Adsorbed layer on the centred rectangular lattice, with a hard core, V₅, V₆, V₇ and V₈

The infinite centred rectangular lattice consists of the integer points (x, y) with x + y even, with metric R² = x² + 2y². Each site has an occupation n = 0 or 1, and H = Σ V nᵢnⱼ, counting each pair once, with couplings labelled by symmetry class. No two particles may form a pair of class 1, 2, 3 or 4. The particles model adatoms on the long-bridge sites of a bcc(110) face, ignoring any lower symmetry of the substrate.

class | R² | example | pairs per site
1 | 3 | (0,0) to (1,1) | 2
2 | 4 | (0,0) to (2,0) | 1
3 | 8 | (0,0) to (0,2) | 1
4 | 11 | (0,0) to (3,1) | 2
5 | 12 | (0,0) to (2,2) | 2
6 | 16 | (0,0) to (4,0) | 1
7 | 19 | (0,0) to (1,3) | 2
8 | 24 | (0,0) to (4,2) | 2

Bound the least energy per site E₀ at each coverage θ from 0 to close packing, for (V₅, V₆, V₇, V₈) = (4, 2, −1, 3), (8, −1, −3, −6), (5, 1, 3, 5), (12, 7, 3, 1), (6, 5, 1, 3), (6, 1, 1, 2), (6, 5, 2, 1), (10, 8, 7, 1) and (8, −6, 3, 4).

With spatial averages θ = ⟨n⟩ and P = ⟨nᵢnⱼ⟩, the energy per site is E = 2V₅P₅ + V₆P₆ + 2V₇P₇ + 2V₈P₈. An inequality that holds in every state of a small cluster can be averaged over all the cluster's symmetry images. That makes it a linear constraint on these moments in any configuration, periodic or not. Below, a, b, c, … are the values on a cluster's sites, in order, and brackets give the classes of their pairs. Coexisting domains of two structures attain the chord between their points (θ, E). Kanamori's method proves a chord to be E₀ by writing E minus the chord as a sum of nonnegative terms.

For (4, 2, −1, 3), E = 8P₅ + 2P₆ − 2P₇ + 6P₈. A search of periodic cells suggests these structures, with moments (θ, P₅, P₆, P₇, P₈):
I: the empty lattice; (0, 0, 0, 0, 0); E = 0
II: particles only where 3x − y ≡ 0 mod 16 (8-site cell); (1/8, 0, 0, 1/16, 0); E = −1/8
III: particles only where 3x − y ≡ 0 mod 12 (6-site cell); (1/6, 0, 1/6, 1/12, 0); E = 1/6
IV: particles only at (0,0), with periods (2,2), (2,−2) (4-site cell); (1/4, 1/4, 1/4, 0, 0); E = 5/2

On the 4-site cluster a (0,0), b (2,0), c (−1,1), d (1,3) [ab, ac, bc excluded; cd in class 5; ad, bd in 7], the integer N = a+b+c−d has ⟨N⟩ = 2θ and ⟨N²⟩ = 4θ − 2P₅ − 4P₇, so N(N−1) ≥ 0 gives L₁ = θ − P₅ − 2P₇ ≥ 0.
Chord I–II is exact, as E + θ = L₁ + 9P₅ + 2P₆ + 6P₈ ≥ 0.
On the 8-site cluster a (−2,0), b (0,0), c (2,0), d (−1,1), e (1,1), f (−2,2), g (0,2), k (2,2) [ab, ad, ae, af, bc, bd, be, bg, cd, ce, ck, de, df, dg, dk, ef, eg, ek, fg, gk excluded; ag, bf, bk, cg in 5; ac, fk in 6; ak, cf in 8], N = a+b+c+d+e+f+g+k has ⟨N⟩ = 8θ and ⟨N²⟩ = 8θ + 8P₅ + 4P₆ + 4P₈, so (N−1)(N−2) ≥ 0 gives L₂ = 1 − 8θ + 4P₅ + 2P₆ + 2P₈ ≥ 0.
Chord II–III is exact, as E − (7θ − 1) = L₁ + L₂ + 5P₅ + 4P₈ ≥ 0.
On (0,0), (4,0) [in class 6], L₃ = ⟨b(1−a)⟩ = θ − P₆ ≥ 0.
On a (0,0), b (2,0), c (−1,1), d (1,1), e (3,1), f (0,2), g (2,2) [ab, ac, ad, ae, af, bc, bd, be, bg, cd, cf, cg, de, df, dg, ef, eg, fg excluded; ag, bf in 5; ce in 6], N = a+b+c+d+e+f+g has ⟨N⟩ = 7θ and ⟨N²⟩ = 7θ + 4P₅ + 2P₆, so (N−1)(N−2) ≥ 0 gives L₄ = 1 − 7θ + 2P₅ + P₆ ≥ 0.
Chord III–IV is exact, as E − (28θ − 9/2) = L₁ + (5/2)L₃ + (9/2)L₄ + 6P₈ ≥ 0.
Also 1/4 − θ = (1/2)L₁ + (1/4)L₃ + (1/4)L₄ + P₇, so IV is close-packed.

So at chemical potential μ the ground state has θ = 1/8 for −1 < μ < 7 and θ = 1/6 for 7 < μ < 28. A linear program at fixed θ also bounds E₀, starting from the range that the one-site moment leaves each term alone (Fréchet's inequalities). The table gives its bound at the θ of II, III and IV as larger clusters are admitted, and the worst gap there, relative to |E| = 5/2 of IV.

θ | 1/8 | 1/6 | 1/4 | gap
each term alone (Fréchet) | −1/4 | −1/3 | −1/2 | 120%
plus L on ≤ 4 sites | −1/8 | −1/6 | −1/4 | 110%
plus L on ≤ 7 sites | −1/8 | 1/6 | 5/2 | 0
plus L on ≤ 8 sites | −1/8 | 1/6 | 5/2 | 0

For (8, −1, −3, −6), E = 16P₅ − P₆ − 6P₇ − 12P₈. The candidates are:
I: θ = 0, E = 0
V: particles only where x + 2y ≡ 0 mod 8 (8-site cell); (1/8, 0, 0, 0, 1/8); E = −3/2
VI: particles only where x + 2y ≡ 0 mod 7 (7-site cell); (1/7, 0, 0, 1/14, 1/14); E = −9/7
III: θ = 1/6, E = −2/3
IV: θ = 1/4, E = 15/4

On a (0,−2), b (4,−2), c (0,0), d (2,0), e (4,0), f (1,1), g (3,1), add these lines, whose means follow the arrows:
  2(a + b) → 4θ
  −(ad + bd) → −2P₅
  −2ab → −2P₆
  −2(af + bg) → −4P₇
  −2(ae + bc) → −4P₈
Over 21 allowed states the least sum is 0, so L₅ = 2θ − P₅ − P₆ − 2P₇ − 2P₈ ≥ 0.
Chord I–V is exact, as E + 12θ = 6L₅ + 22P₅ + 5P₆ + 6P₇ ≥ 0.
On a (1,−1), b (0,0), c (2,0), d (−1,1), e (1,1), f (3,1), g (0,2), k (2,2) [ab, ac, ae, bc, bd, be, bf, bg, cd, ce, cf, ck, de, dg, dk, ef, eg, ek, fg, fk, gk excluded; ad, af, bk, cg in 5; df in 6; ag, ak in 7], N = a+b+c+d+e+f+g+k has ⟨N⟩ = 8θ and ⟨N²⟩ = 8θ + 8P₅ + 2P₆ + 4P₇, so (N−1)(N−2) ≥ 0 gives L₆ = 1 − 8θ + 4P₅ + P₆ + 2P₇ ≥ 0.
Chord V–VI is exact, as E − (12θ − 3) = 6L₅ + 3L₆ + 10P₅ + 2P₆ ≥ 0.
Chord VI–III is exact, as E − (26θ − 5) = 2L₄ + 6L₅ + 3L₆ + 6P₅ ≥ 0.
On (0,0), (4,0), (0,2) [ac excluded; ab in 6; bc in 8], (a−b+c)(a−b+c−1) ≥ 0 gives L₇ = θ − P₆ − P₈ ≥ 0.
Chord III–IV is exact, as E − (53θ − 19/2) = (3/2)L₁ + (19/2)L₄ + (3/2)L₅ + 9L₇ ≥ 0.
So θ = 1/8 for −12 < μ < 12, θ = 1/7 for 12 < μ < 26 and θ = 1/6 for 26 < μ < 53. At θ = 1/4 the linear program's bound, with Fréchet's inequalities always kept, drops from 15/4 to 13/6 without L₄. No other single L matters there.

For (5, 1, 3, 5), E = 10P₅ + P₆ + 6P₇ + 10P₈. The candidates are:
I: θ = 0, E = 0
VII: particles only at (0,0), with periods (3,3), (3,−3) (9-site cell); (1/9, 0, 0, 0, 0); E = 0
VIII: particles only where 2x + y ≡ 0 mod 8 (8-site cell); (1/8, 0, 1/8, 0, 0); E = 1/8
III: θ = 1/6, E = 2/3
IV: θ = 1/4, E = 11/4

Chord I–VII is exact, as E = 10P₅ + P₆ + 6P₇ + 10P₈ ≥ 0.
On a (0,−2), b (−1,−1), c (1,−1), d (−2,0), e (0,0), f (2,0), g (−1,1), k (1,1), l (3,1), m (0,2), o (2,2), add:
  −(b + c + d + e + f + g + k + m + o) → −9θ
  ad + bk + cg + dm + eo + fm → 6P₅
  df → P₆
  ag + bm + cm + co → 4P₇
  do → P₈
  bo − al → 0, in a further class 9, with R² = 27
Over 43 allowed states the least sum is −1, so L₈ = 1 − 9θ + 6P₅ + P₆ + 4P₇ + P₈ ≥ 0.
Chord VII–VIII is exact, as E − (9θ − 1) = L₈ + 4P₅ + 2P₇ + 9P₈ ≥ 0.
Chord VIII–III is exact, as E − (13θ − 3/2) = (1/2)L₃ + (3/2)L₈ + P₅ + (17/2)P₈ ≥ 0.
On a (−1,−1), b (1,−1), c (−2,0), d (0,0), e (2,0), f (−1,1), g (1,1), k (0,2), l (2,2), m (1,3), add:
  −(a + b + d + e + f + g + k + l) → −8θ
  ag + bf + dl + ek → 4P₅
  ak + bk + bl + em → 4P₇
  al − cm → 0, in class 9
Over 31 allowed states the least sum is −1, so L₉ = 1 − 8θ + 4P₅ + 4P₇ ≥ 0.
Chord III–IV is exact, as E − (25θ − 7/2) = L₃ + 2L₄ + (3/2)L₉ + 10P₈ ≥ 0.
So θ = 1/9 for 0 < μ < 9, θ = 1/8 for 9 < μ < 13 and θ = 1/6 for 13 < μ < 25. At θ = 1/4 the linear program's bound drops from 11/4 to 5/2 without L₄. No other single L matters there.

For (12, 7, 3, 1), E = 24P₅ + 7P₆ + 6P₇ + 2P₈. The candidates are:
I: θ = 0, E = 0
VII: θ = 1/9, E = 0
VI: θ = 1/7, E = 4/7
III: θ = 1/6, E = 5/3
IV: θ = 1/4, E = 31/4

Chord I–VII is exact, as E = 24P₅ + 7P₆ + 6P₇ + 2P₈ ≥ 0.
On a (−1,−1), b (1,−1), c (3,−1), d (−2,0), e (0,0), f (2,0), g (−1,1), k (1,1), l (3,1), m (0,2), o (2,2), add:
  c − (a + b + d + e + f + g + k + l + m + o) → −9θ
  2dm + ak + bg + bl + eo + fm − ck → 6P₅
  df + gl → 2P₆
  am + bm + bo → 3P₇
  al + do − cg → P₈
  ao − cm → 0, in class 9
  dl − cd → 0, in a further class 9′, with R² = 27
Over 40 allowed states the least sum is −1, so L₁₀ = 1 − 9θ + 6P₅ + 2P₆ + 3P₇ + P₈ ≥ 0.
Chord VII–VI is exact, as E − (18θ − 2) = 2L₁₀ + 12P₅ + 3P₆ ≥ 0.
Chord VI–III is exact, as E − (46θ − 6) = L₂ + 2L₄ + 3L₆ + 4P₅ ≥ 0.
Chord III–IV is exact, as E − (73θ − 21/2) = 2L₃ + 9L₄ + (3/2)L₉ + 2P₈ ≥ 0.
So θ = 1/9 for 0 < μ < 18, θ = 1/7 for 18 < μ < 46 and θ = 1/6 for 46 < μ < 73. At θ = 1/4 the linear program's bound drops from 31/4 to 6 without L₄. No other single L matters there.

For (6, 5, 1, 3), E = 12P₅ + 5P₆ + 2P₇ + 6P₈. The candidates are:
I: θ = 0, E = 0
VII: θ = 1/9, E = 0
II: θ = 1/8, E = 1/8
III: θ = 1/6, E = 1
IV: θ = 1/4, E = 17/4

Chord I–VII is exact, as E = 12P₅ + 5P₆ + 2P₇ + 6P₈ ≥ 0.
On the sites of L₁₀, add:
  c − (a + b + d + e + f + g + k + l + m + o) → −9θ
  2dm + ak + bg + bl + eo + fm − ck → 6P₅
  df + gl → 2P₆
  am + bm + bo − co → 2P₇
  2do + al − cg → 2P₈
  ao − cm → 0, in class 9
  dl − cd → 0, in class 9′
Over 40 allowed states the least sum is −1, so L₁₁ = 1 − 9θ + 6P₅ + 2P₆ + 2P₇ + 2P₈ ≥ 0.
Chord VII–II is exact, as E − (9θ − 1) = L₁₁ + 6P₅ + 3P₆ + 4P₈ ≥ 0.
Chord II–III is exact, as E − (21θ − 5/2) = (3/2)L₂ + L₁₁ + P₈ ≥ 0.
Chord III–IV is exact, as E − (39θ − 11/2) = 5L₄ + (1/2)L₉ + 6P₈ ≥ 0.
So θ = 1/9 for 0 < μ < 9, θ = 1/8 for 9 < μ < 21 and θ = 1/6 for 21 < μ < 39. At θ = 1/4 the linear program's bound drops from 17/4 to 3 without L₄. No other single L matters there.

For (6, 1, 1, 2), E = 12P₅ + P₆ + 2P₇ + 4P₈. The candidates are:
I: θ = 0, E = 0
VII: θ = 1/9, E = 0
III: θ = 1/6, E = 1/3
IV: θ = 1/4, E = 13/4

Chord I–VII is exact, as E = 12P₅ + P₆ + 2P₇ + 4P₈ ≥ 0.
Chord VII–III is exact, as E − (6θ − 2/3) = (1/3)L₈ + (1/3)L₁₁ + 8P₅ + 3P₈ ≥ 0.
Chord III–IV is exact, as E − (35θ − 11/2) = 4L₃ + 5L₄ + (1/2)L₉ + 4P₈ ≥ 0.
So θ = 1/9 for 0 < μ < 6 and θ = 1/6 for 6 < μ < 35. At θ = 1/4 the linear program's bound drops from 13/4 to 3 without L₄. No other single L matters there.

For (6, 5, 2, 1), E = 12P₅ + 5P₆ + 4P₇ + 2P₈. The candidates are:
I: θ = 0, E = 0
VII: θ = 1/9, E = 0
VI: θ = 1/7, E = 3/7
IX: particles only where 5x − y ≡ 0 mod 12 (6-site cell); (1/6, 1/12, 0, 0, 0); E = 1
IV: θ = 1/4, E = 17/4

Chord I–VII is exact, as E = 12P₅ + 5P₆ + 4P₇ + 2P₈ ≥ 0.
Chord VII–VI is exact, as E − ((27/2)θ − 3/2) = L₁₀ + (1/2)L₁₁ + 3P₅ + 2P₆ ≥ 0.
Chord VI–IX is exact, as E − (24θ − 3) = (1/3)L₂ + (4/3)L₄ + (4/3)L₁₀ + (1/3)P₆ ≥ 0.
Chord IX–IV is exact, as E − (39θ − 11/2) = 5L₄ + (1/2)L₉ + 2P₇ + 2P₈ ≥ 0.
So θ = 1/9 for 0 < μ < 27/2, θ = 1/7 for 27/2 < μ < 24 and θ = 1/6 for 24 < μ < 39. At θ = 1/4 the linear program's bound drops from 17/4 to 3 without L₄. No other single L matters there.

For (10, 8, 7, 1), E = 20P₅ + 8P₆ + 14P₇ + 2P₈. The candidates are:
I: θ = 0, E = 0
VII: θ = 1/9, E = 0
V: θ = 1/8, E = 1/4
IX: θ = 1/6, E = 5/3
IV: θ = 1/4, E = 7

Chord I–VII is exact, as E = 20P₅ + 8P₆ + 14P₇ + 2P₈ ≥ 0.
Chord VII–V is exact, as E − (18θ − 2) = 2L₈ + 8P₅ + 6P₆ + 6P₇ ≥ 0.
Chord V–IX is exact, as E − (34θ − 4) = 2L₆ + 2L₈ + 4P₆ + 2P₇ ≥ 0.
Chord IX–IV is exact, as E − (64θ − 9) = 8L₄ + L₉ + 10P₇ + 2P₈ ≥ 0.
So θ = 1/9 for 0 < μ < 18, θ = 1/8 for 18 < μ < 34 and θ = 1/6 for 34 < μ < 64. At θ = 1/4 the linear program's bound drops from 7 to 5 without L₄. No other single L matters there.

For (8, −6, 3, 4), E = 16P₅ − 6P₆ + 6P₇ + 8P₈. The candidates are:
I: θ = 0, E = 0
VIII: θ = 1/8, E = −3/4
III: θ = 1/6, E = −1/2
IV: θ = 1/4, E = 5/2

Chord I–VIII is exact, as E + 6θ = 6L₃ + 16P₅ + 6P₇ + 8P₈ ≥ 0.
Chord VIII–III is exact, as E − (6θ − 3/2) = 6L₃ + (3/2)L₉ + 10P₅ + 8P₈ ≥ 0.
Chord III–IV is exact, as E − (36θ − 13/2) = 11L₃ + 5L₄ + (3/2)L₉ + 8P₈ ≥ 0.
So θ = 1/8 for −6 < μ < 6 and θ = 1/6 for 6 < μ < 36.

The searches whose results were kept took 0.6 s, with candidate clusters and inequalities already listed.